Bazley's projection for a perturbed oscillator in two dimensions

(a) A particle in two dimensions has H = −∇² + V with V = V₀ + P, V₀ = r²/4 and P = r⁴/(r² + 2) (ħ²/2m = 1). E₀ is its lowest energy with angular momentum ℓ = 2. Bound E₀ from below using only matrix elements of 1/P.
(b) As in (a), with ℓ = 3.

Bounds are rounded outwards (lower ones down, upper ones up). Gaps and percentages come from the rounded numbers as printed.

(a) Writing ψ = r²e^(2iθ)f(r) makes f a radial function in 6 dimensions, with ∇²f = f″ + 5f′/r and weight r⁵.

With V₀ alone the levels are eₙ = (1/2)(4n + 6), so E₀ ≥ 3. As P > 0, Cauchy–Schwarz gives P ≥ Σ|φᵢ⟩(M⁻¹)ᵢⱼ⟨φⱼ| over the first few eigenfunctions, with Mᵢⱼ = (φᵢ, φⱼ/P). This leaves all other levels unmoved. Here 1/P = 1/r² + 2/r⁴. In units of ‖φ₀‖², integrals are averages over e^(−r²/2), with ⟨rⁿ⁺²⟩/⟨rⁿ⟩ = n + 6.

Start with φ₀ = e^(−r²/4):
  M₀₀ = ⟨2/r⁴ + 1/r²⟩ = 1/4 + 1/4 = 1/2
The lowest level moves to 3 + 2 = 5, but e₁ = 5 stays put and caps the bound.

Add φ₁ = (1 − r²/6)e^(−r²/4), of energy 5 and squared norm 1/3:
  M₀₁ = ⟨2/r⁴ + 2/(3r²) − 1/6⟩ = 1/4 + 1/6 − 1/6 = 1/4
  M₁₁ = ⟨2/r⁴ + 1/(3r²) − 5/18 + r²/36⟩ = 1/4 + 1/12 − 5/18 + 1/6 = 2/9
On this span the operator is diag(e) + M⁻¹diag(‖φ‖²) = [[53/7, −12/7], [−36/7, 59/7]]. Its characteristic equation E² − 16E + 55 = 0 has no root below 5, which is under e₂ = 7 and so bounds E₀.

Add φ₂ = (1 − r²/3 + r⁴/48)e^(−r²/4), of energy 7 and squared norm 1/6:
  M₀₂ = ⟨2/r⁴ + 1/(3r²) − 7/24 + r²/48⟩ = 1/4 + 1/12 − 7/24 + 1/8 = 1/6
  M₁₂ = ⟨2/r⁴ − 25/72 + 5r²/72 − r⁴/288⟩ = 1/4 − 25/72 + 5/12 − 1/6 = 11/72
  M₂₂ = ⟨2/r⁴ − 1/(3r²) − 13/36 + r²/8 − 5r⁴/384 + r⁶/2304⟩ = 1/4 − 1/12 − 13/36 + 3/4 − 5/8 + 5/24 = 5/36
On this span the operator is diag(e) + M⁻¹diag(‖φ‖²) = [[129/17, −32/17, 2/17], [−96/17, 229/17, −60/17], [12/17, −120/17, 203/17]]. Its characteristic equation 17E³ − 561E² + 5407E − 15519 = 0 has no root below 5.4, which is under e₃ = 9 and so bounds E₀.

Upper bound. Take f = (2 + r²)φ with φ = e^(−3r²/4), where the prefactor cancels the denominator of P. Averaging over the normalized φ², ⟨rⁿ⁺²⟩/⟨rⁿ⟩ = (n + 6)/3, so ⟨r²⟩ = 2, ⟨r⁴⟩ = 16/3 and ⟨r⁶⟩ = 160/9. Then
  norm = ⟨r⁴ + 4r² + 4⟩ = 16/3 + 8 + 4 = 52/3
  kinetic = ⟨9r⁶/4 + 3r⁴ + r²⟩ = 40 + 16 + 2 = 58
  potential = ⟨5r⁶/4 + 3r⁴ + r²⟩ = 200/9 + 16 + 2 = 362/9
and E₀ ≤ (58 + 362/9)/(52/3) = 17/3 < 5.667.

So 5.400 ≤ E₀ ≤ 5.667, a gap of 10% of the shift that P causes (2.63). Numerically (uncertified) E₀ ≈ 5.6328. On the same scale the lower bounds 3.000, 5.000, 5.000 and 5.400 miss it by 100%, 24%, 24% and 8.9%, and the upper by 1.3%.

(b) Writing ψ = r³e^(3iθ)f(r) makes f a radial function in 8 dimensions, with ∇²f = f″ + 7f′/r and weight r⁷.

With V₀ alone the levels are eₙ = (1/2)(4n + 8), so E₀ ≥ 4. Here 1/P = 1/r² + 2/r⁴. In units of ‖φ₀‖², integrals are averages over e^(−r²/2), with ⟨rⁿ⁺²⟩/⟨rⁿ⟩ = n + 8.

Start with φ₀ = e^(−r²/4):
  M₀₀ = ⟨2/r⁴ + 1/r²⟩ = 1/12 + 1/6 = 1/4
The lowest level moves to 4 + 4 = 8, but e₁ = 6 stays put and caps the bound.

Add φ₁ = (1 − r²/8)e^(−r²/4), of energy 6 and squared norm 1/4:
  M₀₁ = ⟨2/r⁴ + 3/(4r²) − 1/8⟩ = 1/12 + 1/8 − 1/8 = 1/12
  M₁₁ = ⟨2/r⁴ + 1/(2r²) − 7/32 + r²/64⟩ = 1/12 + 1/12 − 7/32 + 1/8 = 7/96
On this span the operator is diag(e) + M⁻¹diag(‖φ‖²) = [[136/13, −24/13], [−96/13, 150/13]]. Its characteristic equation 13E² − 286E + 1392 = 0 has no root below 7.26, which is under e₂ = 8 and so bounds E₀.

Add φ₂ = (1 − r²/4 + r⁴/80)e^(−r²/4), of energy 8 and squared norm 1/10:
  M₀₂ = ⟨2/r⁴ + 1/(2r²) − 9/40 + r²/80⟩ = 1/12 + 1/12 − 9/40 + 1/10 = 1/24
  M₁₂ = ⟨2/r⁴ + 1/(4r²) − 23/80 + 13r²/320 − r⁴/640⟩ = 1/12 + 1/24 − 23/80 + 13/40 − 1/8 = 3/80
  M₂₂ = ⟨2/r⁴ − 13/40 + 3r²/40 − 19r⁴/3200 + r⁶/6400⟩ = 1/12 − 13/40 + 3/5 − 19/40 + 3/20 = 1/30
On this span the operator is diag(e) + M⁻¹diag(‖φ‖²) = [[764/73, −140/73, 4/73], [−560/73, 1198/73, −272/73], [40/73, −680/73, 1104/73]]. Its characteristic equation 73E³ − 3066E² + 38600E − 147392 = 0 has no root below 7.41, which is under e₃ = 10 and so bounds E₀.

Upper bound. Take f = (2 + r²)φ with φ = e^(−3r²/4), where the prefactor cancels the denominator of P. Averaging over the normalized φ², ⟨rⁿ⁺²⟩/⟨rⁿ⟩ = (n + 8)/3, so ⟨r²⟩ = 8/3, ⟨r⁴⟩ = 80/9 and ⟨r⁶⟩ = 320/9. Then
  norm = ⟨r⁴ + 4r² + 4⟩ = 80/9 + 32/3 + 4 = 212/9
  kinetic = ⟨9r⁶/4 + 3r⁴ + r²⟩ = 80 + 80/3 + 8/3 = 328/3
  potential = ⟨5r⁶/4 + 3r⁴ + r²⟩ = 400/9 + 80/3 + 8/3 = 664/9
and E₀ ≤ (328/3 + 664/9)/(212/9) = 412/53 < 7.774.

So 7.410 ≤ E₀ ≤ 7.774, a gap of 9.8% of the shift that P causes (3.72). Numerically (uncertified) E₀ ≈ 7.7212. On the same scale the lower bounds 4.000, 6.000, 7.260 and 7.410 miss it by 100%, 46%, 12% and 8.4%, and the upper by 1.4%.